Bound states of a waveguide link with two leads

· · ↑ · · · ·
· · A B → · ·
· · C D · · ·
· · · E · · ·
· · F G H I J
K L M N · O ·
· P · Q · · ·

A to Q are unit squares. Each arrow continues its row or column to infinity. With hard walls, bound the eigenvalues λₙ of −∇² below the continuum.

Bounds are rounded outwards (lower ones down, upper ones up). Gaps and binding energies come from the printed numbers.

The leads are 1 wide, so the continuum's edge is π² = 9.869604. Cutting off the leads and separating these pieces, with Neumann conditions on all sides that aren't entirely wall, can only lower any level that lies below the edge:

piece | size | hard on | levels/π²
AB | 2×1 | left | (1/4)² + 0 = 1/16; (3/4)² + 0 = 9/16; too high: (1/4)² + 1 = 17/16
CD | 2×1 | left, right | (1/2)² + 0 = 1/4; too high: 1 + 0 = 1
E | 1×1 | left, right | too high: 1 + 0 = 1
FM, IO, LP | 1×2 | bottom, top | 0 + (1/2)² = 1/4; too high: 0 + 1 = 1
GN | 1×2 | no side | 0 + 0 = 0; 0 + (1/2)² = 1/4; too high: 0 + 1 = 1
H | 1×1 | bottom, top | too high: 0 + 1 = 1
J | 1×1 | right, bottom, top | too high: (1/2)² + 1 = 5/4
K | 1×1 | left, bottom, top | too high: (1/2)² + 1 = 5/4
Q | 1×1 | left, right, bottom | too high: 1 + (1/2)² = 5/4

With eight values below 1, at most eight levels lie there. Hard walls around ABCD (2×2, with 1/2) and FGMN (2×2, with 1/2) prove at least two.

Cut each lead off. A hard wall at the cut raises the levels. A Robin wall with the coefficient κ = √(t − ε), where t is that lead's threshold, can only lower any level that lies below the energy ε. With ε at the edge, finite elements (Lehmann–Goerisch from below, Ritz from above) bracket the count:

lead kept, in widths | Robin levels ≥ | hard levels ≤ | count | time
0 | 3.866, 4.018, 7.536, 8.125, 8.554, 8.876, 9.423, 10.29 | 4.016, 4.700, 7.545, 8.127, 8.756, 10.30 | 5 to 7 | 0.6 s
1/2 | 4.014, 4.276, 7.539, 8.125, 8.699, 9.137, 9.634, 10.29 | 4.016, 4.343, 7.542, 8.127, 8.736, 9.646, 10.30 | 6 to 7 | 0.7 s
3/2 | 4.014, 4.308, 7.540, 8.125, 8.717, 9.268, 9.717, 10.29 | 4.015, 4.310, 7.542, 8.127, 8.724, 9.368, 10.04 | 6 to 7 | 0.8 s

Putting ε at each level gives the lower bounds below, and trial tails that decay at the rate κ give the upper ones. Binding is the edge minus the upper bound.

n | κ | lower | upper | binding/edge | gap/binding
1 | 2.419 | 4.01458 | 4.01485 | 59.3% | 0.0046%
2 | 2.357 | 4.30918 | 4.30921 | 56.3% | 0.00054%
3 | 1.525 | 7.54102 | 7.54112 | 23.6% | 0.0043%
4 | 1.32 | 8.12596 | 8.12608 | 17.7% | 0.0069%
5 | 1.071 | 8.72075 | 8.72089 | 11.6% | 0.012%
6 | 0.7461 | 9.31249 | 9.31265 | 5.64% | 0.029%
7 | 0.2843 | 9.788625 | 9.788715 | 0.82% | 0.11%

So exactly seven levels lie below the edge, and the hard walls miss one. The maps give the trial probabilities in percent (uncertified), with the sign of ψ, or ± where both signs matter.

n = 1, with under 1% in the leads:
 ·  · <1 <1  ·  ·  ·
 ·  · <1 <1  ·  ·  ·
 ·  ·  ·  1  ·  ·  ·
 ·  · 19 32  1 <1 <1
<1  1 22 23  · <1  ·
 · <1  ·  1  ·  ·  ·

n = 2, with 2% in the leads:
  ·   · +24 +27   ·   ·   ·
  ·   · +20 +26   ·   ·   ·
  ·   ·   ·  +1   ·   ·   ·
  ·   ·  <1  <1  <1  <1  <1
 <1  <1  <1  <1   ·  <1   ·
  ·  <1   ·  <1   ·   ·   ·

n = 3, with under 1% in the leads:
  ·   ·  <1  <1   ·   ·   ·
  ·   ·  <1  <1   ·   ·   ·
  ·   ·   ·  −5   ·   ·   ·
  ·   ·  ±2 −22  −7  −4  <1
 +3 +29 +20  ±2   ·  −1   ·
  ·  +5   ·  <1   ·   ·   ·

n = 4, with under 1% in the leads:
  ·   ·  <1  <1   ·   ·   ·
  ·   ·  <1  <1   ·   ·   ·
  ·   ·   ·  <1   ·   ·   ·
  ·   ·  <1  <1  +9 +56  +8
 +1 +10  +1  −1   · +12   ·
  ·  +2   ·  <1   ·   ·   ·

n = 5, with 1% in the leads:
  ·   ·  −3  −1   ·   ·   ·
  ·   ·  <1  +4   ·   ·   ·
  ·   ·   · +10   ·   ·   ·
  ·   ·  ±1 +17  +3  −5  −1
 +4 +23  ±6 −12   ·  −1   ·
  ·  +6   ·  −2   ·   ·   ·

n = 6, with 20% in the leads:
  ·   · +30  ±4   ·   ·   ·
  ·   ·  ±4 −25   ·   ·   ·
  ·   ·   ·  −4   ·   ·   ·
  ·   ·  <1  +4  +1  −1  <1
 <1  +2  −2  −2   ·  <1   ·
  ·  +1   ·  <1   ·   ·   ·

n = 7, with 61% in the leads:
  ·   ·  −3 +23   ·   ·   ·
  ·   ·  −9  ±3   ·   ·   ·
  ·   ·   ·  −1   ·   ·   ·
  ·   ·  <1  <1  <1  <1  <1
 <1  <1  <1  <1   ·  <1   ·
  ·  <1   ·  <1   ·   ·   ·